A correlation in the three-state Potts ferromagnet on the star (3.12.12) lattice

The infinite star (3.12.12) lattice has sites A to F in each cell (x,y). The bonds are A–B, A–C, A–F(0,−1), B–C, B–E(−1,0), C–D, D–E, D–F, E–F and their translates, where a bare letter means cell 0. Each site has one of the colours a, b, c, and δᵢⱼ is 1 for equal colours and 0 otherwise. The Boltzmann weight has a factor 4^δᵢⱼ for each bond. Bound ⟨δᵢⱼ⟩ on sites B and E(−1,0), averaged over the lattice's symmetries, in any periodic Gibbs state.

Bounds are rounded outwards (lower ones down, upper ones up), and the gaps between them come from the printed numbers.

Averaging over lattice symmetries and permuting the colours keeps a state Gibbs. In a Gibbs state any finite set of free sites has Boltzmann probabilities given its boundary (the Dobrushin–Lanford–Ruelle equations), but the boundary's distribution is unknown. So any quantity's average lies between its least and greatest conditional mean, and terms that average to zero by symmetry may be added to it first. The tables give these conditional means, with one boundary state for each distinct row of means, and in each ⟨X⟩ is the wanted average.

Let site 0 = A be free, with the boundary 1 = B, 2 = C, 3 = F(0,−1). Take X = δ₀₃, Y = (δ₀₁ + δ₀₂)/2 and V = δ₁₂. By symmetry ⟨Y⟩ = ⟨V⟩.
boundary | odds a:b:c | X | Y | V | X − (1/4)(Y − V) | X + (2/5)(Y − V)
aaa | 64:1:1 | 32/33 | 32/33 | 1 | 0.977 | 158/165
aab | 16:4:1 | 4/21 | 16/21 | 1 | 1/4 | 0.095
aba | 16:4:1 | 16/21 | 10/21 | 0 | 0.643 | 0.952
abc | 1:1:1 | 1/3 | 1/3 | 0 | 1/4 | 0.467
X − (1/4)(Y − V) is least at aab and abc, so ⟨X⟩ ≥ 1/4. X + (2/5)(Y − V) is greatest at aaa, so ⟨X⟩ ≤ 158/165.

Let sites 0 = A and 1 = B be free, with the boundary 2 = C, 3 = F(0,−1), 4 = E(−1,0). Take X = (δ₀₃ + δ₁₄)/2, Y = δ₀₁ and V = (δ₀₂ + δ₁₂)/2. By symmetry ⟨Y⟩ = ⟨V⟩.
boundary | odds aa:ab:ac:ba:bb:bc:ca:cb:cc | X | Y | V | X + (7/4)(Y − V) | X + (5/3)(Y − V)
aaa | 1024:16:16:16:4:1:16:1:4 | 176/183 | 172/183 | 176/183 | 0.923 | 508/549
aab | 256:64:16:4:16:1:4:4:4 | 70/123 | 92/123 | 100/123 | 0.455 | 0.461
abb | 16:4:1:4:16:1:1:1:1 | 7/15 | 11/15 | 7/15 | 0.933 | 0.911
abc | 64:4:16:16:16:16:4:1:16 | 16/51 | 32/51 | 28/51 | 23/51 | 0.444
X + (7/4)(Y − V) is least at abc, so ⟨X⟩ ≥ 23/51. X + (5/3)(Y − V) is greatest at aaa, so ⟨X⟩ ≤ 508/549.

Let sites 0 = E(−1,0), 1 = A and 2 = B be free, with the boundary 3 = D(−1,0), 4 = F(−1,0), 5 = C, 6 = F(0,−1). Take X = δ₀₂, Y = δ₀₁, V = δ₀₅ and W = (δ₀₅ + δ₂₃ + δ₂₄ + δ₂₆ + δ₅₆)/5. By symmetry ⟨Y⟩ = ⟨V⟩ and ⟨Y⟩ = ⟨W⟩.
boundary | X | Y | V | W | X + (5/4)(Y − V) − (2/5)(Y − W) | X + (5/8)(Y − V) + (2/3)(Y − W)
aaaa | 316/339 | 0.925 | 0.960 | 0.963 | 0.904 | 0.885
aaab | 68/77 | 481/693 | 656/693 | 0.559 | 0.513 | 0.815
aaba | 32/63 | 181/378 | 41/378 | 0.266 | 0.886 | 0.881
aabb | 92/273 | 157/819 | 122/819 | 373/819 | 0.496 | 0.188
aabc | 44/111 | 76/333 | 41/333 | 0.160 | 0.500 | 0.508
abaa | 172/231 | 481/693 | 488/693 | 0.711 | 0.739 | 0.727
abab | 64/87 | 157/261 | 164/261 | 458/1305 | 0.602 | 3083/3480
abac | 5/7 | 34/63 | 41/63 | 104/315 | 3097/6300 | 0.785
abca | 32/63 | 76/189 | 41/189 | 167/945 | 0.649 | 0.774
abcc | 32/75 | 68/225 | 61/225 | 0.454 | 0.526 | 0.345
X + (5/4)(Y − V) − (2/5)(Y − W) is least at abac, so ⟨X⟩ ≥ 3097/6300. X + (5/8)(Y − V) + (2/3)(Y − W) is greatest at abab, so ⟨X⟩ ≤ 3083/3480.

Using every such identity gives a linear program for the boundary states' probabilities. Each row below adds one set of free sites, which replaces any that it contains. Gaps are relative to |⟨δᵢⱼ⟩ − 1/3|, the distance from random states, which is 0.339 at the Monte Carlo estimate ⟨δᵢⱼ⟩ ≈ 0.672.
region added | unknowns | ⟨δᵢⱼ⟩ ≥ | ⟨δᵢⱼ⟩ ≤ | gap | time
each single site | 4 | 0.250 | 0.958 | 209% | <0.01 s
A, B | 4 | 0.453 | 0.925 | 139% | <0.01 s
F(0,−1), A | 12 | 0.453 | 0.925 | 139% | <0.01 s
A, B, C | 11 | 0.453 | 0.925 | 139% | <0.01 s
E(−1,0), A, B | 17 | 0.515 | 0.879 | 107% | 0.01 s
A, B, C, D | 10 | 0.519 | 0.879 | 106% | <0.01 s
D(−1,0), E(−1,0), A, B, C | 14 | 0.580 | 0.823 | 72% | 0.03 s
D(−1,0), E(−1,0), F(−1,0), A, B, C | 8 | 0.589 | 0.823 | 69% | <0.01 s
D(0,−1), E(0,−1), F(0,−1), A(1,−1), B(1,−1), A, B | 33 | 0.589 | 0.823 | 69% | 0.5 s
E(0,−1), F(0,−1), A(1,−1), B(1,−1), C(1,−1), A, B, C | 58 | 0.622 | 0.773 | 45% | 4 s

In row 8, the range is [0.501, 0.856] from one region and its own symmetries alone, the same with identities between single sites and [0.589, 0.823] with those between pairs. With the weight 4^(δᵢⱼ) changed to w^(δᵢⱼ), row 8 gives [0.452, 0.457] at w = 5/3, [0.536, 0.593] at w = 5/2, [0.603, 0.947] at w = 6 and [0.606, 0.990] at w = 10.